H₅⁴⁺ as an irregular cluster: a lower bound from the local energy of a combination of Slater functions

An electron moves around these fixed nuclei, with positions (x, y, z) in bohr:
  1: charge 1 at (−1.6, 0, 0.5)
  2: charge 1 at (−0.6, 0.6, −0.7)
  3: charge 1 at (0.9, −0.1, −0.6)
  4: charge 1 at (1.1, 0.7, 0.7)
  5: charge 1 at (0.2, −1.3, 0.1)
E is the ground-state energy. In atomic units, without the constant repulsion between the nuclei, H = −∇²/2 + V, where V is the sum over the nuclei of −(charge)/(distance from the nucleus). Write Δ for ∇².
A variational calculation with many Gaussians gives E ≈ −2.9439 (computed). The task is to prove a lower bound without a basis set.

Terms that are alike share a coefficient, and are written as sums:
  Σ is over all the nuclei
  Σ_C is over nucleus 3
  Σ_D is over nucleus 4
  Σ_K is over the pair (3, 4), 1.5 apart
  Σ_L is over the pair (3, 5), 1.6 apart
  Σ_M is over the pair (1, 2), 1.7 apart
  Σ_N is over the pair (2, 3), 1.7 apart
  Σ_O is over the pair (2, 4), 2.2 apart
  Σ_P is over the pair (2, 5), 2.2 apart
  Σ_U is over the triple (2, 3, 5)
Inside a sum, a, b and d are the electron's distances from the first, second and third nucleus. So |∇a| = 1 and Δa = 2/a, and c = ∇a·∇b is the cosine of the angle between the directions to the two nuclei. Also r² = x² + y² + z².

For a positive function P, which may have cusps but no kink across a surface, the local energy of φ = P is
  W = Hφ/φ = V − ΔP/(2P).
For any state ψ, integration by parts gives ⟨ψ|H − W|ψ⟩ = ∫|∇ψ − ψ∇φ/φ|²/2 ≥ 0, so E ≥ inf W (Barta's inequality). If P is a linear combination of fixed functions, W ≥ a given bound is one linear constraint on the coefficients for each point, so the best bound comes from linear programs, and needs no integrals. Only a few constraints are active. Adding a multiple of f to P changes W at the rate ((V − W)f − Δf/2)/P. The sum of these rates, weighted by the active constraints' Lagrange multipliers, is the rate at which the best bound starts to change, so it gives the coefficient's sign. The exception is an f that outgrows P far away, as a negative coefficient would then make P negative. Limits are for ε → 0⁺. Where W diverges, the constraint is that its leading coefficient is not negative, and the rates are those of that coefficient. The rates use the printed coefficients. Multipliers and optimized values are only computed. The multipliers add up to 1, apart from those where W diverges, and negligible ones are left out. “Proved” means that P > 0 and W ≥ the bound were verified for all configurations by interval arithmetic on boxes, with 1/r as a coordinate far away, and with each pole bounded through its coefficient. Proved bounds are rounded down, and the gaps and their percentages come from the bounds and E as printed.

Far away, W tends to −k²/2 if P falls off as exp(−kr), so the bound can only approach E if k ≤ √(−2E) ≈ 2.43. Start with equal orbitals on all the nuclei, P = Σ(exp(−2.1a)). At a nucleus, W has a pole with coefficient 2.1/P minus the charge. For one nucleus of each kind:
  nucleus 1: P ≈ 1.045, coefficient 1.010
  nucleus 2: P ≈ 1.080, coefficient 0.944
  nucleus 3: P ≈ 1.112, coefficient 0.888
  nucleus 4: P ≈ 1.060, coefficient 0.981
  nucleus 5: P ≈ 1.065, coefficient 0.972
No pole is negative, and E ≥ −4.34 is proved, which leaves a gap of 1.4 to the computed E. W is lowest at (0, 0, 0.1), 1.1 from nucleus 3, which is constraint (1).

Each new term comes from a scan of simple ones, with exponents and constants sized from the variational calculation. Every candidate in turn is added, with all the coefficients roughly optimized, and is set aside if that fails or makes them very large. One of the rest is picked by how close its bound comes to the computed E, with a penalty for a long formula. The other candidates shown are sampled afterwards, favouring those that gain, but leaving out any that beat it or nearly tie. Pairs of the candidates shown are tried too, though some may be skipped. A pair is kept only if it looks clearly better than those tried that include the term picked and have no tiny coefficient. The search also tries dropping a term that it added earlier. These tries are reported only when they are adopted.

Round 1. About 230 candidates are tried for a term βf, including these:
  f = Σ_P((a + b) exp(−1.05a − 1.05b)), Δf = Σ_P((2/a − 2.1(a + b)/a + 2/b − 2.1(a + b)/b − 4.2(1 + c) + 2.205(1 + c)(a + b)) exp(−1.05a − 1.05b)). It outgrows P far away, so β ≥ 0.
  f = Σ_P((b − a) exp(−2.1b)), Δf = Σ_P((−2/a + 2/b − 4.2(b − a)/b + 4.2(c − 1) + 4.41(b − a)) exp(−2.1b)).
  f = exp(−2.1√(3 + r²)), Δf = (4.41r²/(3 + r²) + 2.1r²/((3 + r²)√(3 + r²)) − 6.3/√(3 + r²)) exp(−2.1√(3 + r²)).
  f = Σ_N(exp(−2.1b)/(3 + a)), Δf = Σ_N((−4.2/(b(3 + a)) + 4.41/(3 + a) − 2/(a(3 + a)²) + 4.2c/(3 + a)² + 2/(3 + a)³) exp(−2.1b)).
  f = Σ_L((b − a) exp(−2.1b)), Δf = Σ_L((−2/a + 2/b − 4.2(b − a)/b + 4.2(c − 1) + 4.41(b − a)) exp(−2.1b)).
With all the coefficients optimized again:
  f | rate at (1) | best β | bound
  Σ_P((a + b) exp(−1.05a − 1.05b)) | 0.85 | 5.5 | −3.83
  Σ_P((b − a) exp(−2.1b)) | 0.67 | 0.30 | −4.18
  exp(−2.1√(3 + r²)) | 0.19 | 37 | −3.49
  Σ_N(exp(−2.1b)/(3 + a)) | 0.022 | 6.4 | −4.29
  Σ_L((b − a) exp(−2.1b)) | 0.35 | 0.38 | −4.23
Keep exp(−2.1√(3 + r²)), so that P = Σ(exp(−2.1a)) + β exp(−2.1√(3 + r²)).
With β = 37, E ≥ −3.5 is proved, which leaves a gap of 0.56.
At the optimum, the active constraints are:
  (1) (1.04, 0.22, −0.05), 0.65 from nucleus 3: multiplier 0.81
  (2) (0.7, −0.1, −0.3), 0.36 from nucleus 3: multiplier 0.19

Round 2. About 230 candidates are tried for a term γf, including these:
  f = x² exp(−3√(1 + r²)), Δf = (2 + 9r²x²/(1 + r²) + 3r²x²/((1 + r²)√(1 + r²)) − 21x²/√(1 + r²)) exp(−3√(1 + r²)).
  f = x² exp(−2.1√(1 + r²))/(1 + r²), Δf = (2/(1 + r²) − 14.7x²/((1 + r²)√(1 + r²)) − 14x²/(1 + r²)² + 4.41r²x²/(1 + r²)² + 10.5r²x²/((1 + r²)²√(1 + r²)) + 8r²x²/(1 + r²)³) exp(−2.1√(1 + r²)).
  f = Σ_D(a exp(−6a)), Δf = Σ_D((2/a − 24 + 36a) exp(−6a)).
  f = Σ_C(a exp(−3a)), Δf = Σ_C((2/a − 12 + 9a) exp(−3a)).
  f = Σ_M(exp(−1.5a − 1.5b)), Δf = Σ_M((−3/a − 3/b + 4.5 + 4.5c) exp(−1.5a − 1.5b)).
  f = x² exp(−2.1√(3 + r²))/(3 + r²), Δf = (2/(3 + r²) − 14.7x²/((3 + r²)√(3 + r²)) − 14x²/(3 + r²)² + 4.41r²x²/(3 + r²)² + 10.5r²x²/((3 + r²)²√(3 + r²)) + 8r²x²/(3 + r²)³) exp(−2.1√(3 + r²)).
With all the coefficients optimized again:
  f | rates at (1), (2) | weighted sum | best γ | bound
  x² exp(−3√(1 + r²)) | 0.037, 0.020 | 0.034 | 4.8 | −3.411
  x² exp(−2.1√(1 + r²))/(1 + r²) | 0.064, 0.051 | 0.062 | 2.3 | −3.405
  Σ_D(a exp(−6a)) | −0.028, −0.0037 | −0.023 | −1.4 | −3.466
  Σ_C(a exp(−3a)) | 0.16, 0.24 | 0.18 | 0.43 | −3.459
  Σ_M(exp(−1.5a − 1.5b)) | −0.0039, −0.0081 | −0.0047 | no gain (meaning under about 1% of what is left to gain)
  x² exp(−2.1√(3 + r²))/(3 + r²) | 0.0081, 0.0019 | 0.0069 | 17 | −3.433
Keep x² exp(−2.1√(1 + r²))/(1 + r²), so that P = Σ(exp(−2.1a)) + β exp(−2.1√(3 + r²)) + γx² exp(−2.1√(1 + r²))/(1 + r²).
With γ = 2 and β = 36, E ≥ −3.41 is proved, which leaves a gap of 0.47.
At the optimum, the active constraints are:
  (1) (0.47, −0.85, −0.22), 0.61 from nucleus 5: multiplier 0.86
  (2) (0.59, −0.15, −0.47), 0.34 from nucleus 3: multiplier 0.14

Round 3. So far k = 2.1. Try other values in P = Σ(exp(−ka)) + β exp(−k√(3 + r²)) + γx² exp(−k√(1 + r²))/(1 + r²), optimizing the coefficients for each:
  k = 1.7: −3.532
  k = 1.9: −3.437
  k = 2.1: −3.405
  k = 2.2: −3.407
  k = 2.4: −3.446
So k stays at 2.1.

Round 4. About 220 candidates are tried for a term δf, including these:
  f = Σ_U((a + b + d) exp(−0.7a − 0.7b − 0.7d)). It outgrows P far away, so δ ≥ 0.
  f = z² exp(−3√(3 + r²)), Δf = (2 + 9r²z²/(3 + r²) + 3r²z²/((3 + r²)√(3 + r²)) − 21z²/√(3 + r²)) exp(−3√(3 + r²)).
  f = Σ_P(a² exp(−2.1b)), Δf = Σ_P((6 − 4.2a²/b + 4.41a² − 8.4ac) exp(−2.1b)). It outgrows P far away, so δ ≥ 0.
  f = Σ_U(exp(−0.7a − 0.7b − 0.7d)).
With all the coefficients optimized again:
  f | rates at (1), (2) | weighted sum | best δ | bound
  Σ_U((a + b + d) exp(−0.7a − 0.7b − 0.7d)) | 0.16, −0.10 | 0.12 | 0.81 | −3.35
  z² exp(−3√(3 + r²)) | −0.0021, −0.0011 | −0.0020 | −14 | −3.38
  Σ_P(a² exp(−2.1b)) | −1.4, −0.45 | −1.3 | no gain
  Σ_U(exp(−0.7a − 0.7b − 0.7d)) | 0.11, 0.084 | 0.11 | 3.1 | −3.31
Keep Σ_U(exp(−0.7a − 0.7b − 0.7d)), so that P = Σ(exp(−2.1a)) + β exp(−2.1√(3 + r²)) + γx² exp(−2.1√(1 + r²))/(1 + r²) + δ Σ_U(exp(−0.7a − 0.7b − 0.7d)).
With δ = 3, γ = 7 and β = 37, E ≥ −3.32 is proved, which leaves a gap of 0.38.
At the optimum, the active constraints are:
  (1) (1.1, 0.5, 0.2), 0.54 from nucleus 4: multiplier 0.6
  (2) (−0.07, 0.54, −0.47), 0.58 from nucleus 2: multiplier 0.4

Round 5. About 220 candidates are tried for a term ηf, including these:
  f = Σ_K((b − a) exp(−2.1b)), Δf = Σ_K((−2/a + 2/b − 4.2(b − a)/b + 4.2(c − 1) + 4.41(b − a)) exp(−2.1b)).
  f = Σ_K(exp(−1.68a − 0.42b)), Δf = Σ_K((−3.36/a − 0.84/b + 0.1764(17 + 8c)) exp(−1.68a − 0.42b)).
  f = Σ_O(exp(−0.42a − 1.68b)), Δf = Σ_O((−0.84/a − 3.36/b + 0.1764(17 + 8c)) exp(−0.42a − 1.68b)).
  f = Σ_M(exp(−1.05a − 1.05b)), Δf = Σ_M((−2.1/a − 2.1/b + 2.205(1 + c)) exp(−1.05a − 1.05b)).
  f = Σ_P((a + b) exp(−1.05a − 1.05b)). It outgrows P far away, so η ≥ 0.
With all the coefficients optimized again:
  f | rates at (1), (2) | weighted sum | best η | bound
  Σ_K((b − a) exp(−2.1b)) | 0.82, 0.011 | 0.50 | 0.17 | −3.23
  Σ_K(exp(−1.68a − 0.42b)) | 0.088, −0.052 | 0.032 | 1.1 | −3.28
  Σ_O(exp(−0.42a − 1.68b)) | 0.20, −0.0013 | 0.12 | 0.65 | −3.27
  Σ_M(exp(−1.05a − 1.05b)) | −0.013, −0.011 | −0.012 | −0.35 | −3.30
  Σ_P((a + b) exp(−1.05a − 1.05b)) | −0.049, 0.047 | −0.011 | no gain
Keep Σ_K((b − a) exp(−2.1b)), so that P = Σ(exp(−2.1a)) + β exp(−2.1√(3 + r²)) + γx² exp(−2.1√(1 + r²))/(1 + r²) + δ Σ_U(exp(−0.7a − 0.7b − 0.7d)) + η Σ_K((b − a) exp(−2.1b)).
With η = 0.2, δ = 3, γ = 4 and β = 30, E ≥ −3.24 is proved, which leaves a gap of 0.30.

In all, P = Σ(exp(−2.1a)) + 30 exp(−2.1√(3 + r²)) + 4x² exp(−2.1√(1 + r²))/(1 + r²) + 3 Σ_U(exp(−0.7a − 0.7b − 0.7d)) + 0.2 Σ_K((b − a) exp(−2.1b))
gives E ≥ −3.24. The gap is 10% of the binding energy, −E.